Sums of squares for a spin-½ chain with XXX and XZ terms

Each site n ∈ ℤ has a spin ½, with Pauli matrices Xₙ, Yₙ, Zₙ, and

H = Σₙ [XₙXₙ₊₁Xₙ₊₂ + 1.5 XₙZₙ₊₁].

Bound the ground-state energy per site, e, by writing H as a constant plus squares.

Bounds are rounded outwards (lower ones down, upper ones up). Gaps come from the printed numbers.

Term by term, e ≥ −2.5. Anticommuting terms do better, with a term shared among its translates where that helps: (X₁X₂X₃ + 0.75X₁Z₂ + 0.75X₂Z₃)² = 2.125, so e ≥ −√2.125 ≥ −1.458.

A square A†A has a nonnegative mean, and a Pauli string's lies in [−1, 1]. Write ≃ for equality once summed over translates.
A = 12 + 7X₁Z₂ + 6X₂Z₃ + 4iY₂X₃ − 2iZ₂Y₃ + 3X₃Z₄ + 7X₂X₃X₄ has A†A = 307 + 168X₁Z₂ + 160X₂Z₃ + 72X₃Z₄ − 56Z₂X₄ + 56X₁X₂X₃ + 168X₂X₃X₄ + 12Z₂Z₃Z₄ + 42X₁Z₂X₃Z₄ ≃ 307 + 400X₁Z₂ − 56Z₁X₃ + 224X₁X₂X₃ + 12Z₁Z₂Z₃ + 42X₁Z₂X₃Z₄.
B = 4 − 2iY₁X₂ + iZ₁Y₂ + 11X₂Z₃ − 3iY₂X₃ + 7iZ₂Y₃ − 3X₄Z₅ + 12iX₁Y₃ − 4iY₁Z₃ has B†B = 369 + 172X₁Z₂ + 146X₂Z₃ − 24X₄Z₅ + 90Z₁X₃ + 264X₁X₂X₃ − 22Z₁Z₂Z₃ − 66X₂Z₃X₄Z₅ ≃ 369 + 294X₁Z₂ + 90Z₁X₃ + 264X₁X₂X₃ − 22Z₁Z₂Z₃ − 66X₁Z₂X₃Z₄.
The summand of H is then ≃ 0.00257 A†A + 0.0016 B†B − 1.37939 + 0.0016 X₁Z₂ − 0.00008 Z₁X₃ + 0.00192 X₁X₂X₃ + 0.00436 Z₁Z₂Z₃ − 0.00234 X₁Z₂X₃Z₄, so e ≥ −1.38969, after subtracting the sizes of the leftover strings.

Matrix-product states of bond dimension χ give e ≤ −1.3352 (χ = 2) and −1.3366 (χ = 4 to 32). From its unrounded means, the best has ⟨A†A⟩ = 9.6 and ⟨B†B⟩ = 12.9. With their weights these contribute 0.0247 + 0.0206 = 0.0453 to its excess of about 0.0531 over −1.38969, and the leftover strings the rest. The best product state found has −1.3198, which puts the correlation energy at about 0.0168. Gaps to −1.3366 below are fractions of that.

A semidefinite program finds the best squares built from all strings, of limited length, in a window of sites, with leftover terms of H bounded by their size:

most factors | most sites spanned | window | strings | e ≥ | gap | time
1 | 1 | 4 | 13 | −2.5 | 69× | 0.01 s
1 | 1 | 12 | 37 | −2.5 | 69× | 0.02 s
2 | 2 | 4 | 40 | −1.399 | 371% | 0.02 s
2 | 2 | 10 | 112 | −1.392 | 330% | 0.07 s
2 | 3 | 6 | 100 | −1.362 | 151% | 0.06 s
3 | 3 | 4 | 112 | −1.379 | 252% | 0.05 s
3 | 3 | 6 | 208 | −1.3463 | 58% | 0.2 s
2 | 3 | 10 | 184 | −1.358 | 127% | 0.2 s
3 | 3 | 8 | 304 | −1.3422 | 33% | 0.9 s
3 | 3 | 12 | 496 | −1.3412 | 27% | 5 s
3 | 4 | 6 | 397 | −1.3444 | 46% | 0.6 s
4 | 4 | 6 | 640 | −1.3442 | 45% | 2 s

So −1.3412 ≤ e ≤ −1.3366. The lower bound comes from the row (3, 3, 12), by a separate certificate that is not printed.

uncertified mean | best row's optimum | trial state
XₙXₙ₊₁Xₙ₊₂ | −0.715 | −0.727
XₙZₙ₊₁ | −0.418 | −0.407
ZₙXₙ₊₂ | −0.327 | −0.342
ZₙZₙ₊₁Zₙ₊₂ | 0.001 | −0.001
XₙZₙ₊₁Xₙ₊₂Zₙ₊₃ | 0.236 | 0.212